Charge transfer with three strictly correlated electrons on 9 sites of a honeycomb lattice

A finite lattice model has three electrons, at most two per site. Along two unit vectors at 60°, the sites are A (3,0), B (4,0), C (2,1), D (4,1), E (2,2), F (1,3), G (1,4), H (2,4), J (0,5):

   A B
  C   D
   E
  F
   G H
  J

The screened pair energy 200 exp(−r/3)/r is rounded to w = 143, 65, 51, 31, 25, 18, 17, 13, 11, 9 at squared distances r² = 1, 3, 4, 7, 9, 12, 13, 16, 19, 21. A pair on one site has w = 210. For 0 ≤ x ≤ 0.7 the mean occupations are ρ = A 0.3, B 0.2, C 0.4, D 0.3, E 0.5, F 0.7 − x, G 0.3, H 0.3, J x. A plan is a mixture of configurations (lists of occupied sites) with these means, and V(x) is the least mean repulsion of any plan.

The pair energies are
    A   B   C   D   E   F   G   H   J
A 210 143 143  65  65  31  18  17  11
B     210  65 143  51  25  17  18   9
C         210  51 143  65  31  25  18
D             210  65  31  25  31  13
E                 210 143  65  51  31
F                     210 143  65  65
G                         210 143 143
H                             210  65
J                                 210

Lower bounds. For a potential u on the sites, let c be the least of repulsion minus summed u over the 156 configurations. Averaging over a plan gives V(x) ≥ c + Σ u_i ρ_i(x), a line of slope u_J − u_F. Each u below is optimal at the stated x, and a configuration that attains c is in brackets.
1. At x = 0, u = (16, 1, 58, 21, 150, 130, 44, 29, 0) has c = 148 − 210 = −62 (AEG) and Σuρ = 222.4 − 130x, so V ≥ 160.4 − 130x.
2. At x = 0.7, u = (16, 0, 31, 18, 70, 50, 67, 56, 30) has c = 133 − 142 = −9 (AEH) and Σuρ = 129.5 − 20x, so V ≥ 120.5 − 20x.
3. Lines 1 and 2 cross at x ≈ 0.36, where u = (16, 0, 58, 18, 101, 81, 41, 26, 0) has c = 148 − 158 = −10 (AEG) and Σuρ = 160.7 − 81x, so V ≥ 150.7 − 81x.
4. Lines 1 and 3 cross at x ≈ 0.20, where u = (16, 1, 58, 19, 148, 128, 42, 27, 0) has c = 148 − 206 = −58 (AEG) and Σuρ = 218.2 − 128x, so V ≥ 160.2 − 128x.
5. Lines 2 and 3 cross at x ≈ 0.50, where u = (16, 0, 58, 18, 101, 81, 71, 56, 30) has c = 148 − 188 = −40 (AEG) and Σuρ = 178.7 − 51x, so V ≥ 138.7 − 51x.
6. Lines 3 and 4 cross at x ≈ 0.20, where u = (16, 1, 58, 19, 102, 82, 42, 27, 0) has c = 148 − 160 = −12 (AEG) and Σuρ = 163 − 82x, so V ≥ 151 − 82x.
7. Lines 2 and 5 cross at x ≈ 0.59, where u = (16, 0, 58, 18, 97, 77, 67, 56, 30) has c = 133 − 169 = −36 (AEH) and Σuρ = 172.7 − 47x, so V ≥ 136.7 − 47x.

Upper bounds. At both ends, and wherever the highest line changes, a plan attains it:
x = 0: 0.2 AEG + 0.2 CDF + 0.2 CFH + 0.1 AFH + 0.1 BEF + 0.1 BEG + 0.1 DEF costs 0.2·148 + 0.2·147 + 0.2·155 + 0.1·113 + 0.1·219 + 0.1·133 + 0.1·239 = 160.4.
Lines 1 and 4, x = 0.2/2 = 0.1: 0.2 AEG + 0.2 CDF + 0.2 CFH + 0.1 AFH + 0.1 BEF + 0.1 BEG + 0.1 DEJ costs 0.2·148 + 0.2·147 + 0.2·155 + 0.1·113 + 0.1·219 + 0.1·133 + 0.1·109 = 147.4.
Lines 4 and 6, x = 9.2/46 = 0.2: 0.2 AEG + 0.2 CDF + 0.2 CFH + 0.1 AFH + 0.1 BEG + 0.1 BEJ + 0.1 DEJ costs 0.2·148 + 0.2·147 + 0.2·155 + 0.1·113 + 0.1·133 + 0.1·91 + 0.1·109 = 134.6.
Lines 6 and 3, x = 0.3: 0.2 AEG + 0.2 BEJ + 0.2 CFH + 0.1 AFH + 0.1 CDF + 0.1 CDG + 0.1 DEJ costs 0.2·148 + 0.2·91 + 0.2·155 + 0.1·113 + 0.1·147 + 0.1·107 + 0.1·109 = 126.4.
Lines 3 and 5, x = 12/30 = 0.4: 0.2 BEJ + 0.2 CDG + 0.2 CFH + 0.1 AEG + 0.1 AEJ + 0.1 AFH + 0.1 DEJ costs 0.2·91 + 0.2·107 + 0.2·155 + 0.1·148 + 0.1·107 + 0.1·113 + 0.1·109 = 118.3.
Lines 5 and 7, x = 2/4 = 0.5: 0.3 CDG + 0.2 AEJ + 0.2 BEJ + 0.1 AFH + 0.1 CFH + 0.1 EHJ costs 0.3·107 + 0.2·107 + 0.2·91 + 0.1·113 + 0.1·155 + 0.1·147 = 113.2.
Lines 7 and 2, x = 16.2/27 = 0.6: 0.3 CDG + 0.2 AEJ + 0.2 BEJ + 0.1 AFH + 0.1 CHJ + 0.1 EHJ costs 0.3·107 + 0.2·107 + 0.2·91 + 0.1·113 + 0.1·108 + 0.1·147 = 108.5.
x = 0.7: 0.3 CDG + 0.2 AEJ + 0.2 BEJ + 0.1 AHJ + 0.1 CHJ + 0.1 EHJ costs 0.3·107 + 0.2·107 + 0.2·91 + 0.1·93 + 0.1·108 + 0.1·147 = 106.5.
Mixing neighbouring plans attains it in between, so V is exact throughout. Its greatest sag below its end-to-end chord is 11.3, and relative to that the largest gap was 71% with 2 lines, 25% with 3 or 4 and 3.1% with 5 or 6.

At a kink two potentials are optimal, so their difference stops a combination of counts n from fluctuating:
x | slope | in every optimal plan
0.1 | −130 → −128 | n(ABCJ) = 1
0.2 | −128 → −82 | n(EF) = 1
0.3 | −82 → −81 | n(ACJ) = 1
0.4 | −81 → −51 | n(GHJ) = 1
0.5 | −51 → −47 | n(EFG) = 1
0.6 | −47 → −20 | n(CEF) = 1
For any bias b between −128 and −82, V(x) − bx is least at x = 0.2.